H₅⁴⁺ as an irregular planar cluster: a lower bound from the local energy of a combination of Slater functions

An electron moves around these fixed nuclei, with positions (x, y, z) in bohr:
  1: charge 1 at (−1.6, 1.7, 0)
  2: charge 1 at (−2.2, −1.2, 0)
  3: charge 1 at (0.6, −1.7, 0)
  4: charge 1 at (0.6, 1.3, 0)
  5: charge 1 at (2.5, 0.1, 0)
E is the ground-state energy. In atomic units, without the constant repulsion between the nuclei, H = −∇²/2 + V, where V is the sum over the nuclei of −(charge)/(distance from the nucleus). Write Δ for ∇².
A variational calculation with many Gaussians gives E ≈ −2.0979 (computed). The task is to prove a lower bound without a basis set.

Terms that are alike share a coefficient, and are written as sums:
  Σ is over all the nuclei
  Σ_A is over nucleus 1
  Σ_K is over the pair (1, 4), 2.2 apart
  Σ_L is over the pair (4, 5), 2.2 apart
  Σ_M is over the pair (3, 5), 2.6 apart
  Σ_N is over the pair (2, 3), 2.8 apart
  Σ_O is over the pair (1, 2), 3.0 apart
  Σ_P is over the pair (3, 4), 3.0 apart
Inside a sum, a is the electron's distance from the first nucleus and b from the second. So |∇a| = 1 and Δa = 2/a, and c = ∇a·∇b is the cosine of the angle between the directions to the two nuclei. Also r² = x² + y² + z².

For a positive function P, which may have cusps but no kink across a surface, the local energy of φ = P is
  W = Hφ/φ = V − ΔP/(2P).
For any state ψ, integration by parts gives ⟨ψ|H − W|ψ⟩ = ∫|∇ψ − ψ∇φ/φ|²/2 ≥ 0, so E ≥ inf W (Barta's inequality). If P is a linear combination of fixed functions, W ≥ a given bound is one linear constraint on the coefficients for each point, so the best bound comes from linear programs, and needs no integrals. Only a few constraints are active. Adding a multiple of f to P changes W at the rate ((V − W)f − Δf/2)/P. The sum of these rates, weighted by the active constraints' Lagrange multipliers, is the rate at which the best bound starts to change, so it gives the coefficient's sign. The exception is an f that outgrows P far away, as a negative coefficient would then make P negative. Limits are for ε → 0⁺. Where W diverges, the constraint is that its leading coefficient is not negative, and the rates are those of that coefficient. The rates use the printed coefficients. Multipliers and optimized values are only computed. The multipliers add up to 1, apart from those where W diverges, and negligible ones are left out. “Proved” means that P > 0 and W ≥ the bound were verified for all configurations by interval arithmetic on boxes, with 1/r as a coordinate far away, and with each pole bounded through its coefficient. Proved bounds are rounded down, and the gaps and their percentages come from the bounds and E as printed.

Far away, W tends to −k²/2 if P falls off as exp(−kr), so the bound can only approach E if k ≤ √(−2E) ≈ 2.05. Start with equal orbitals on all the nuclei, P = Σ(exp(−1.7a)). At a nucleus, W has a pole with coefficient 1.7/P minus the charge. For one nucleus of each kind:
  nucleus 1: P ≈ 1.030, coefficient 0.650
  nucleus 2: P ≈ 1.016, coefficient 0.673
  nucleus 3: P ≈ 1.027, coefficient 0.655
  nucleus 4: P ≈ 1.052, coefficient 0.616
  nucleus 5: P ≈ 1.034, coefficient 0.644
No pole is negative, and E ≥ −2.96 is proved, which leaves a gap of 0.86 to the computed E. W is lowest at (−0.4, −0.1, 0), 1.7 from nucleus 4, which is constraint (1).

Each new term comes from a scan of simple ones, with exponents and constants sized from the variational calculation. Every candidate in turn is added, with all the coefficients roughly optimized, and is set aside if that fails or makes them very large. One of the rest is picked by how close its bound comes to the computed E, with a penalty for a long formula. The other candidates shown are sampled afterwards, favouring those that gain, but leaving out any that beat it or nearly tie. Pairs of the candidates shown are tried too, though some may be skipped. A pair is kept only if it looks clearly better than those tried that include the term picked and have no tiny coefficient. These tries are reported only when they are adopted.

Round 1. About 220 candidates are tried for a term βf, including these:
  f = Σ_M(exp(−0.85a − 1.7b)), Δf = Σ_M((−1.7/a − 3.4/b + 0.7225(5 + 4c)) exp(−0.85a − 1.7b)).
  f = exp(−1.7√(5 + r²)), Δf = (2.89r²/(5 + r²) + 1.7r²/((5 + r²)√(5 + r²)) − 5.1/√(5 + r²)) exp(−1.7√(5 + r²)).
  f = Σ_K(a exp(−1.7b)), Δf = Σ_K((2/a − 3.4a/b + 2.89a − 3.4c) exp(−1.7b)). It outgrows P far away, so β ≥ 0.
  f = Σ_A(exp(−1.7a)), Δf = Σ_A((2.89 − 3.4/a) exp(−1.7a)).
  f = Σ_N(a exp(−1.7b)), Δf = Σ_N((2/a − 3.4a/b + 2.89a − 3.4c) exp(−1.7b)). It outgrows P far away, so β ≥ 0.
  f = Σ_O(exp(−0.34a − 1.36b)), Δf = Σ_O((−0.68/a − 2.72/b + 0.1156(17 + 8c)) exp(−0.34a − 1.36b)).
With all the coefficients optimized again:
  f | rate at (1) | best β | bound
  Σ_M(exp(−0.85a − 1.7b)) | −0.0083 | no gain (meaning under about 1% of what is left to gain)
  exp(−1.7√(5 + r²)) | 0.22 | 41 | −2.57
  Σ_K(a exp(−1.7b)) | 0.13 | 0.22 | −2.94
  Σ_A(exp(−1.7a)) | −0.016 | −0.78 | −2.95
  Σ_N(a exp(−1.7b)) | −0.12 | no gain
  Σ_O(exp(−0.34a − 1.36b)) | 0.064 | 0.91 | −2.94
Keep exp(−1.7√(5 + r²)), so that P = Σ(exp(−1.7a)) + β exp(−1.7√(5 + r²)).
With β = 40, E ≥ −2.58 is proved, which leaves a gap of 0.48.

Round 2. About 220 candidates are tried for a term γf, including these:
  f = exp(−3√(2 + r²)), Δf = (9r²/(2 + r²) + 3r²/((2 + r²)√(2 + r²)) − 9/√(2 + r²)) exp(−3√(2 + r²)).
  f = Σ_P((a + b) exp(−0.85a − 0.85b)), Δf = Σ_P((2/a − 1.7(a + b)/a + 2/b − 1.7(a + b)/b − 3.4(1 + c) + 1.445(1 + c)(a + b)) exp(−0.85a − 0.85b)). It outgrows P far away, so γ ≥ 0.
  f = exp(−3√(5 + r²)), Δf = (9r²/(5 + r²) + 3r²/((5 + r²)√(5 + r²)) − 9/√(5 + r²)) exp(−3√(5 + r²)).
  f = Σ_K(exp(−1.36a − 0.34b)), Δf = Σ_K((−2.72/a − 0.68/b + 0.1156(17 + 8c)) exp(−1.36a − 0.34b)).
  f = z² exp(−1.7√(2 + r²))/(2 + r²), Δf = (2/(2 + r²) − 11.9z²/((2 + r²)√(2 + r²)) − 14z²/(2 + r²)² + 2.89r²z²/(2 + r²)² + 8.5r²z²/((2 + r²)²√(2 + r²)) + 8r²z²/(2 + r²)³) exp(−1.7√(2 + r²)).
  f = Σ_P((a + b)² exp(−0.85a − 0.85b)), Δf = Σ_P((4(a + b)/a − 1.7(a + b)²/a + 4(a + b)/b − 1.7(a + b)²/b + 4(1 + c) − 6.8(1 + c)(a + b) + 1.445(1 + c)(a + b)²) exp(−0.85a − 0.85b)). It outgrows P far away, so γ ≥ 0.
  f = y² exp(−3√(2 + r²)), Δf = (2 + 9r²y²/(2 + r²) + 3r²y²/((2 + r²)√(2 + r²)) − 21y²/√(2 + r²)) exp(−3√(2 + r²)).
With all the coefficients optimized again:
  f | best γ | bound
  exp(−3√(2 + r²)) | −25 | −2.52
  Σ_P((a + b) exp(−0.85a − 0.85b)) | 0.87 | −2.53
  exp(−3√(5 + r²)) | −430 | −2.50
  Σ_K(exp(−1.36a − 0.34b)) | no gain
  z² exp(−1.7√(2 + r²))/(2 + r²) | −11 | −2.51
  Σ_P((a + b)² exp(−0.85a − 0.85b)) | 0.40 | −2.52
  y² exp(−3√(2 + r²)) | −8.3 | −2.57
Keep exp(−3√(5 + r²)), so that P = Σ(exp(−1.7a)) + β exp(−1.7√(5 + r²)) + γ exp(−3√(5 + r²)).
With γ = −430 and β = 45, E ≥ −2.5 is proved, which leaves a gap of 0.40.
At the optimum, the active constraints are:
  (1) (1.7, 0.6, 0), 0.94 from nucleus 5: multiplier 0.66
  (2) (0.41, 0.74, 0), 0.59 from nucleus 4: multiplier 0.34

Round 3. So far k = 1.7. Try other values in P = Σ(exp(−ka)) + β exp(−k√(5 + r²)) + γ exp(−3√(5 + r²)), optimizing the coefficients for each:
  k = 1.4: −2.478
  k = 1.6: −2.485
  k = 1.7: −2.496
  k = 1.9: −2.531
  k = 2: −2.558
Keep k = 1.4, so that P = Σ(exp(−1.4a)) + β exp(−1.4√(5 + r²)) + γ exp(−3√(5 + r²)).
With γ = −100 and β = 10, E ≥ −2.48 is proved, which leaves a gap of 0.38.
At the optimum, the active constraints are:
  (1) (1.4, 0.5, 0), 1.1 from nucleus 4: multiplier 0.67
  (2) (0.58, 0.75, 0), 0.55 from nucleus 4: multiplier 0.33

Round 4. About 220 candidates are tried for a term δf, including these:
  f = z² exp(−1.4√(5 + r²))/(5 + r²), Δf = (2/(5 + r²) − 9.8z²/((5 + r²)√(5 + r²)) − 14z²/(5 + r²)² + 1.96r²z²/(5 + r²)² + 7r²z²/((5 + r²)²√(5 + r²)) + 8r²z²/(5 + r²)³) exp(−1.4√(5 + r²)).
  f = Σ_M(b exp(−1.4a)), Δf = Σ_M((2/b − 2.8b/a + 1.96b − 2.8c) exp(−1.4a)). It outgrows P far away, so δ ≥ 0.
  f = Σ_L(ab exp(−0.7a − 0.7b)), Δf = Σ_L((2a/b + 2b/a − 1.4a(2 + c) − 1.4b(2 + c) + 2c + 0.98ab(1 + c)) exp(−0.7a − 0.7b)). It outgrows P far away, so δ ≥ 0.
  f = Σ_P(exp(−0.7a − 1.4b)), Δf = Σ_P((−1.4/a − 2.8/b + 2.45 + 1.96c) exp(−0.7a − 1.4b)).
  f = Σ_N(exp(−1.12a − 0.28b)), Δf = Σ_N((−2.24/a − 0.56/b + 0.0784(17 + 8c)) exp(−1.12a − 0.28b)).
With all the coefficients optimized again:
  f | rates at (1), (2) | weighted sum | best δ | bound
  z² exp(−1.4√(5 + r²))/(5 + r²) | −0.0049, −0.0066 | −0.0055 | −14 | −2.40
  Σ_M(b exp(−1.4a)) | −0.092, −0.10 | −0.095 | no gain
  Σ_L(ab exp(−0.7a − 0.7b)) | 0.085, −0.39 | −0.072 | no gain
  Σ_P(exp(−0.7a − 1.4b)) | 0.029, 0.16 | 0.072 | 1.2 | −2.44
  Σ_N(exp(−1.12a − 0.28b)) | −0.0068, −0.018 | −0.010 | −0.75 | −2.47
Keep z² exp(−1.4√(5 + r²))/(5 + r²), so that P = Σ(exp(−1.4a)) + β exp(−1.4√(5 + r²)) + γ exp(−3√(5 + r²)) + δz² exp(−1.4√(5 + r²))/(5 + r²).
With δ = −14, γ = −170 and β = 11, E ≥ −2.41 is proved, which leaves a gap of 0.31.

So far, P = Σ(exp(−1.4a)) + 11 exp(−1.4√(5 + r²)) − 170 exp(−3√(5 + r²)) − 14z² exp(−1.4√(5 + r²))/(5 + r²)
gives E ≥ −2.41. The gap is 15% of the binding energy, −E.

The search went further. Those steps are left out, as each gained little or was not proved, but they did lead to a better bound. The best one proved is E ≥ −2.32, which leaves a gap of 0.22, and comes from
  P = Σ(exp(−1.4a)) + 9 exp(−1.4√(5 + r²)) − 100 exp(−3√(5 + r²)) − 10z² exp(−1.4√(5 + r²))/(5 + r²) + 2.2 Σ_L(exp(−1.4a)/(1 + b)) + 0.2 Σ_K((b − a) exp(−1.4b)) − 0.1 Σ_M((a − b)² exp(−0.7a − 0.7b)).